Pairing of 7 active spin-½ fermions in an evenly spaced ladder of 6-fold levels: quasi-spin bounds

The model keeps seven levels at ε = 0, 1, 2, 3, 4, 5, 6 (in model units), with room for 3, 3, 3, 3, 3, 3, 3 time-reversed pairs. Of the 7 spin-½ fermions, one in level 1 stays unpaired (seniority 1), and its fixed energy 0 is left out. With p_j pairs in level j, and S₊ = Σ S_j₊ creating a pair in any state,
H = 2 p₂ + 4 p₃ + 6 p₄ + 8 p₅ + 10 p₆ + 12 p₇ − G S₊S₋, G = 1.5.
Bound the lowest energy E in this sector.

Bounds are rounded outwards (lower ones down, upper ones up), and the terms that go into them to the safe side. Gaps come from the printed numbers, unless stated otherwise.

Blocking leaves Ω = 2, 3, 3, 3, 3, 3, 3 places for 3 pairs. The levels are quasi-spins 1, 3/2, 3/2, 3/2, 3/2, 3/2, 3/2, with S_j₊S_j₋ = p_j(Ω_j − p_j + 1). The Fermi sea p = (2, 1, 0, 0, 0, 0, 0) gives E ≤ 2 − 1.5·(2·1 + 1·3) = −5.5. The total quasi-spin is ≤ 10, so its Casimir gives S₊S₋ ≤ 3·18 = 54 and E ≥ 2 − 1.5·54 = −79. The state φ that attains 54 fills each level to 3/20, and has energy (3/20)·126 − 81 ≤ −62.1.

Cooper pairs as bosons. Since p_j ≥ S_j₊S_j₋/Ω_j, Cauchy–Schwarz shows that each pair has at least the energy z, for any z < 0 with G Σ Ω_j/(2ε_j − z) ≤ 1. At z = −24.2 that sum is 1.5·(2/24.2 + 3/26.2 + 3/28.2 + 3/30.2 + 3/32.2 + 3/34.2 + 3/36.2) < 1, so E ≥ 3·(−24.2) ≥ −72.6.

Schur complement. The state φ draws 3 of 20 places without replacement, so its energy variance is (3·17/19)·[1092/20 − (126/20)²] ≤ 40.03. Orthogonal to φ the quasi-spin is ≤ 9, so S₊S₋ ≤ 2·17 and H ≥ 2 − 1.5·34 = −49. The lower root of (−62.1 − E)(−49 − E) = 40.03 gives E ≥ −64.66.

Two-level pieces. Write H as a sum of six pieces, each with one step of the spectrum and a share of G, so that E is at least the sum of their minima. With q pairs above level k, a piece is tridiagonal in q, for two quasi-spins that Perron–Frobenius makes maximal.
k | piece | quasi-spins | q | lowest ≥
1 | 2 q − 0.24 S₊S₋ | 1, 9 | 1 to 3 | −7.823
2 | 2 q − 0.285 S₊S₋ | 5/2, 15/2 | 0 to 3 | −11.291
3 | 2 q − 0.3 S₊S₋ | 4, 6 | 0 to 3 | −13.046
4 | 2 q − 0.285 S₊S₋ | 11/2, 9/2 | 0 to 3 | −13.136
5 | 2 q − 0.24 S₊S₋ | 7, 3 | 0 to 3 | −11.568
6 | 2 q − 0.15 S₊S₋ | 17/2, 3/2 | 0 to 3 | −7.524
Piece 1 has diagonal (−2.8, −4.64, −5.52) and off-diagonal −0.24·(√68, √96). Shifted by 7.823, its pivots are 5.02, 2.40, 0.0021 > 0.
Piece 2 has diagonal (−2.565, −4.555, −5.405, −5.115) and off-diagonal −0.285·(√135, √224, √195). Shifted by 11.291, its pivots are 8.73, 5.48, 2.57, 0.0021 > 0.
Piece 3 has diagonal (−5.4, −5.8, −5, −3) and off-diagonal −0.3·(√216, √308, √240). Shifted by 13.046, its pivots are 7.65, 4.70, 2.15, 0.011 > 0.
Summing all six, E ≥ −64.39.

Barta. No off-diagonal element of H is positive, so E is at least the least local energy Hψ/ψ of any ψ > 0. With the amplitude Π x_j^p_j on each placement of the 3 pairs, Hψ/ψ = Σ 2ε_j p_j − G[3 + (Σ p_j/x_j)(Σ (Ω_j − p_j) x_j)]. For x = 1, 0.924, 0.8585, 0.8016, 0.7518, 0.7079, 0.6687, the five lowest of the 83 fillings p and the highest are
(0, 0, 0, 0, 0, 0, 3): 36 − 1.5·(3 + 4.48632·14.1314) ≥ −63.597
(0, 0, 0, 0, 3, 0, 0): 24 − 1.5·(3 + 3.99043·13.8821) ≥ −63.594
(0, 0, 0, 3, 0, 0, 0): 18 − 1.5·(3 + 3.74252·13.7327) ≥ −63.593
(0, 3, 0, 0, 0, 0, 0): 6 − 1.5·(3 + 3.24676·13.3655) ≥ −63.592
(2, 1, 0, 0, 0, 0, 0): 2 − 1.5·(3 + 3.0822511·13.2135) ≥ −63.591
(1, 0, 0, 0, 0, 0, 2): 24 − 1.5·(3 + 3.99088·13.8001) ≥ −63.112
So E ≥ −63.597.

The projected BCS state (S₁₊ + 0.93 S₂₊ + 0.86 S₃₊ + 0.81 S₄₊ + 0.75 S₅₊ + 0.71 S₆₊ + 0.67 S₇₊)³|blocked⟩/3! has a squared norm of about 334, the t³ coefficient of (1 + t)² (1 + 0.8649 t)³ (1 + 0.7396 t)³ (1 + 0.6561 t)³ (1 + 0.5625 t)³ (1 + 0.5041 t)³ (1 + 0.4489 t)³. It has ⟨p⟩ ≈ 0.430, 0.570, 0.497, 0.447, 0.389, 0.352, 0.316 and, from unrounded values, Σ 2ε_j⟨p_j⟩ ≤ 16.2268 and ⟨S₊S₋⟩ ≥ 53.10734, so E ≤ 16.2268 − 1.5·53.10734 ≤ −63.434. Barta's least and greatest local energies Hψ/ψ for a converged ψ > 0 (83 components, 20 ms) give −63.436 ≤ E ≤ −63.435, with ⟨p⟩ ≈ 0.430, 0.567, 0.500, 0.442, 0.393, 0.351, 0.315. That upper bound is a gain of 57.935 on the sea, of which this projected state misses 0.0017%.

The column G = 1.5 gives the gap from each lower bound above to −63.435, as a share of that gain. The other two use their own gains, and retuned, unrounded bounds.
method | G = 0.375 | G = 1.5 | G = 6 | time
Casimir | 178% | 27% | 6.0% | <1 ms
bosons | 44% | 16% | 4.0% | 0.3 s
Schur | 112% | 2.1% | 0.019% | 8 ms
two-level pieces | 34% | 1.6% | 0.088% | 0.2 s
Barta | 8.4% | 0.28% | 0.014% | 40 ms